Density-matrix bounds for chlorodiazomethane (ClCHNN) as the N1–N2 bond stretches, (10e, 8o)

The model geometry is planar Cs, with these bond lengths in Å: N1–N2 1.14; C–N2 1.29; C–Cl 1.72; C–H 1.08. Angles: N1–N2–C 180°, Cl–C–N2 120°, H–C–N2 120°. From there N1–N2 is set to r = 1, 1.14, 1.4, 1.7, 1.9, 2.3 and 2.8 Å, the pieces moving rigidly. At each point H is the Coulomb Hamiltonian of 10 electrons in the 8 natural orbitals of a ¹A′ CASSCF/cc-pVDZ solution, with 14 inner orbitals (12 a′, 2 a″) kept full. This finite model is defined by its integrals in double precision, and its lower bounds say nothing about the continuum.

Orbitals at 1.14 Å (Cs labels; main atomic weights):
1 (a′): mainly s; N1 2s 79%, N2 2p 14%
2 (a′): σ(N1–N2); N1 2p 58%, N2 2p 25%
3 (a″): π(N1–N2, C–N2); N2 2p 58%, C 2p 32%
4 (a′): in-plane π(N1–N2); N2 2p 58%, N1 2p 40%
5 (a″): mixed π; N1 2p 60%, C 2p 34%
6 (a″): π*(N1–N2, C–N2); N2 2p 39%, N1 2p 31%
7 (a′): in-plane π*(N1–N2); N1 2p 59%, N2 2p 39%
8 (a′): σ*(N1–N2); N1 2p 36%, N2 2s 28%, N2 2p 17%

E(r) is H's lowest singlet eigenvalue, in millihartree (mEh) from −606.760 hartree. The correlation energy will mean its depth below the restricted Hartree–Fock solution of H that is reached from Φ, the closed-shell determinant of these orbitals with most weight in that state. How do the lower bounds hold up along this path, and do MP2 or coupled cluster fall below them?

Energy bounds are rounded outwards (lower ones down, upper ones up), and MP2, CCSD and CCSD(T) energies towards E. The bounds' gaps, and the percentages that follow, come from the printed numbers.

⟨H⟩ is linear in the one- and two-electron density matrices (the moments), so its minimum under conditions that every state obeys is a lower bound, here certified in interval arithmetic. The minimizing moments are called the optimum. With annihilators a, occupations n = a†a and their total N, ⟨B†B⟩ ≥ 0 for any linear combination B of monomials aa (D), a†a† (Q) or a†a (G). For aaa (T1) or a†aa (T2), the three-electron terms cancel in ⟨B†B + BB†⟩ ≥ 0. The moments are spin-invariant, and obey the sum rules ⟨X(N − 10)⟩ = ⟨XS_z⟩ = 0 for X = 1 or a†a.

Full CI gives the trial state Ψ (¹A′), which is numerically exact, so the gaps below are the lower bounds' own slack.
r | natural occupations | weight of Φ | correlation energy | E ≤
1 Å | 1.99 1.99 1.99 1.96 1.96 0.05 0.05 0.01 | 0.95 | 116 | −77.815
1.14 Å | 1.99 1.98 1.98 1.94 1.94 0.09 0.07 0.02 | 0.92 | 140 | −143.679
1.4 Å | 1.99 1.96 1.96 1.90 1.88 0.14 0.13 0.05 | 0.85 | 168 | −78.387
1.7 Å | 1.99 1.95 1.92 1.91 1.77 0.24 0.14 0.08 | 0.79 | 185 | 24.97
1.9 Å | 1.99 1.97 1.93 1.90 1.60 0.40 0.12 0.08 | 0.72 | 208 | 67.37
2.3 Å | 1.99 1.99 1.89 1.83 1.21 0.79 0.19 0.11 | 0.51 | 259 | 93.198
2.8 Å | 2.00 2.00 1.89 1.36 1.06 0.94 0.65 0.11 | 0.34 | 305 | 93.095

Lower bounds, with each gap as a share of the correlation energy:
r | DQ | DQG | DQG+T1 | DQG+T1+T2
1 Å | −561 (417%) | −85.06 (6.2%) | −82.81 (4.3%) | −78.279 (0.40%)
1.14 Å | −776 (452%) | −154.75 (7.9%) | −151.33 (5.5%) | −144.470 (0.57%)
1.4 Å | −1045 (575%) | −99.3 (12%) | −92.36 (8.3%) | −80.260 (1.1%)
1.7 Å | −1293 (712%) | −7.0 (17%) | 3.6 (12%) | 21.64 (1.8%)
1.9 Å | −1440 (725%) | 35.4 (15%) | 46.2 (10%) | 63.76 (1.7%)
2.3 Å | −1733 (705%) | 78.21 (5.8%) | 85.26 (3.1%) | 92.138 (0.41%)
2.8 Å | −1910 (657%) | 85.84 (2.4%) | 91.272 (0.60%) | 92.926 (0.055%)
mean seconds | 0.1 | 0.2 | 0.5 | 4.2

Next is the DQG optimum, uncertified. An eigenvalue is the least value of a condition's mean square over B with coefficients of norm 1 (– if above −10⁻⁵). At 1.7 Å, 1.9 Å, 2.3 Å and 2.8 Å another singlet is so close that the optimum may resemble a mixture of states.
r | DQG gap | largest difference from Ψ's occupations | T1 eigenvalue | T2 eigenvalue | gap closed by T1
1 Å | 7.245 | 0.0097 | −0.0039 | −0.0067 | 31%
1.14 Å | 11.071 | 0.022 | −0.0087 | −0.015 | 31%
1.4 Å | 20.913 | 0.061 | −0.017 | −0.032 | 33%
1.7 Å | 31.97 | 0.12 | −0.026 | −0.042 | 33%
1.9 Å | 31.97 | 0.14 | −0.034 | −0.048 | 34%
2.3 Å | 14.988 | 0.096 | −0.041 | −0.064 | 47%
2.8 Å | 7.255 | 0.049 | −0.086 | −0.13 | 75%

At 1.14 Å, Ψ has the leading weights |22222000⟩ 0.916, |22220200⟩ 0.021, |22202020⟩ 0.016 (digits are occupations of that point's natural orbitals, in order). The DQG optimum violates T2, for example on orbitals 4 [in-plane π(N1–N2)], 5 [mixed π] and 6 [π*(N1–N2, C–N2)]. Take B₁ = a†₄↓a₆↓a₅↑ and B₂ = a†₄↑a₆↑a₅↑ (braces are anticommutators).
rounded mean of | Ψ | DQG
{B₁†, B₁} = (1−n₄↓)n₅↑n₆↓ + n₄↓(1−n₅↑)(1−n₆↓) = n₄↓ − n₄↓n₅↑ − n₄↓n₆↓ + n₅↑n₆↓ | 0.0071 | 0.0030
{B₂†, B₂} = (1−n₄↑)n₅↑n₆↑ + n₄↑(1−n₅↑)(1−n₆↑) | 0.0027 | 0.0015
{B₁†, B₂} = −[n₅↑ + (1−n₅↑)]a†₄↑a†₆↓a₆↑a₄↓ = −a†₄↑a†₆↓a₆↑a₄↓ | −0.0024 | −0.0049
In the last column the cross term's size exceeds the Cauchy–Schwarz limit √(0.0030×0.0015) = 0.0021. For B = B₁ + B₂, ⟨B†B + BB†⟩ = 0.0030 + 0.0015 − 2×0.0049 = −0.0053, against 0.0050 in Ψ. Alone, this 2×2 block gives E ≥ −154.64, closing 1.0% of the gap.

That optimum also violates T1, for example on orbitals 3 [π(N1–N2, C–N2)], 5 [mixed π] and 6 [π*(N1–N2, C–N2)]. Take B₁ = a₆↑a₃↓a₃↑, B₂ = a₆↓a₅↑a₃↑ and B₃ = a₆↑a₅↓a₅↑.
rounded mean of | Ψ | DQG
{B₁†, B₁} = n₃↑n₃↓n₆↑ + (1−n₃↑)(1−n₃↓)(1−n₆↑) = 1 − n₃↑ − n₃↓ − n₆↑ + n₃↑n₃↓ + n₃↑n₆↑ + n₃↓n₆↑ | 0.0318 | 0.0296
{B₂†, B₂} = n₃↑n₅↑n₆↓ + (1−n₃↑)(1−n₅↑)(1−n₆↓) | 0.0117 | 0.0089
{B₃†, B₃} = n₅↑n₅↓n₆↑ + (1−n₅↑)(1−n₅↓)(1−n₆↑) | 0.0105 | 0.0062
{B₁†, B₂} = [n₃↑ + (1−n₃↑)]a†₃↓a†₆↑a₆↓a₅↑ = a†₃↓a†₆↑a₆↓a₅↑ | 0.0046 | 0.0042
{B₁†, B₃} = [n₆↑ + (1−n₆↑)]a†₃↑a†₃↓a₅↓a₅↑ = a†₃↑a†₃↓a₅↓a₅↑ | 0.0110 | 0.0115
{B₂†, B₃} = −[n₅↑ + (1−n₅↑)]a†₃↑a†₆↓a₆↑a₅↓ = −a†₃↑a†₆↓a₆↑a₅↓ | −0.0046 | −0.0042
For B = B₁ − B₂ − 2B₃, the last column gives ⟨B†B + BB†⟩ = 0.0296 + 0.0089 + 4×0.0062 − 2×0.0042 − 4×0.0115 − 4×0.0042 = −0.0079, against 0.0139 in Ψ. Alone, this 3×3 block gives E ≥ −154.71, closing 0.4% of the gap.

At 1.9 Å, Ψ has the leading weights |22222000⟩ 0.720, |22220200⟩ 0.158, |22202020⟩ 0.034. The DQG optimum violates T2, for example on orbitals 2 [N1 2pπ], 3 [σ(N1–N2)], 4 [π(C–N2)], 7 [π*(C–N2)] and 8 [σ*(N1–N2)]. Take B₁ = a†₃↑a₄↑a₂↑ and B₂ = a†₈↑a₇↑a₄↑.
rounded mean of | Ψ | DQG
{B₁†, B₁} = n₂↑(1−n₃↑)n₄↑ + (1−n₂↑)n₃↑(1−n₄↑) = n₃↑ − n₂↑n₃↑ + n₂↑n₄↑ − n₃↑n₄↑ | 0.029 | 0.034
{B₂†, B₂} = n₄↑n₇↑(1−n₈↑) + (1−n₄↑)(1−n₇↑)n₈↑ | 0.012 | 0.005
{B₁†, B₂} = −[n₄↑ + (1−n₄↑)]a†₂↑a†₈↑a₇↑a₃↑ = −a†₂↑a†₈↑a₇↑a₃↑ | −0.008 | −0.026
In the last column the cross term's size exceeds the Cauchy–Schwarz limit √(0.034×0.005) = 0.013. For B = B₁ + B₂, ⟨B†B + BB†⟩ = 0.034 + 0.005 − 2×0.026 = −0.013, against 0.025 in Ψ. Alone, this 2×2 block, the better of two tried, gives E ≥ 35.6, closing 0.6% of the gap.

MP2, CCSD (iterated from the CISD amplitudes) and CCSD(T) are floating-point values for the same H, on the restricted Hartree–Fock solution that Φ relaxes to. A value below a lower bound is marked with the first rung that shows it. A ? means that the printed bounds do not decide. Unmarked values lie above E.
r | HOMO–LUMO gap (hartree) | MP2 | CCSD | CCSD(T)
1 Å | 0.67 | −70.2 | −76.20 | −77.06
1.14 Å | 0.58 | −130.4 | −140.2 | −142.49
1.4 Å | 0.52 | −37.2 | −69.8 | −76.91
1.7 Å | 0.46 | 76.8 | 39.7 | 24.17 ?
1.9 Å | 0.36 | 117.0 | 82.4 | 59.9 < DQG+T1+T2
2.3 Å | 0.25 | 182.1 | 93.72 | 91.87 < DQG+T1+T2
2.8 Å | 0.19 | 183.2 | 92.34 < DQG+T1+T2 | 91.89 < DQG+T1+T2
CCSD(T) is below this H's exact energy at 1.9 Å, 2.3 Å and 2.8 Å, at 1.9 Å by at least 63.76 − 59.9 = 3.86 mEh (1.9% of the correlation energy). CCSD is below this H's exact energy at 2.8 Å, by at least 92.926 − 92.34 = 0.586 mEh (0.19% of the correlation energy).

One point's lower bound and another's upper bound enclose E(2.8 Å) − E(1.14 Å), which the trial energies put at 236.774.
conditions | at least | at most | width over that
DQG | 85.84 − (−143.679) = 229.519 | 93.095 − (−154.75) = 247.845 | 7.7%
DQG+T1 | 91.272 − (−143.679) = 234.951 | 93.095 − (−151.33) = 244.425 | 4.0%
DQG+T1+T2 | 92.926 − (−143.679) = 236.605 | 93.095 − (−144.470) = 237.565 | 0.41%
DQG proves that 1.14 Å is the lowest of these points in this orbital space, whereas DQ cannot rule out 1 Å, 1.4 Å, 1.7 Å, 1.9 Å, 2.3 Å or 2.8 Å.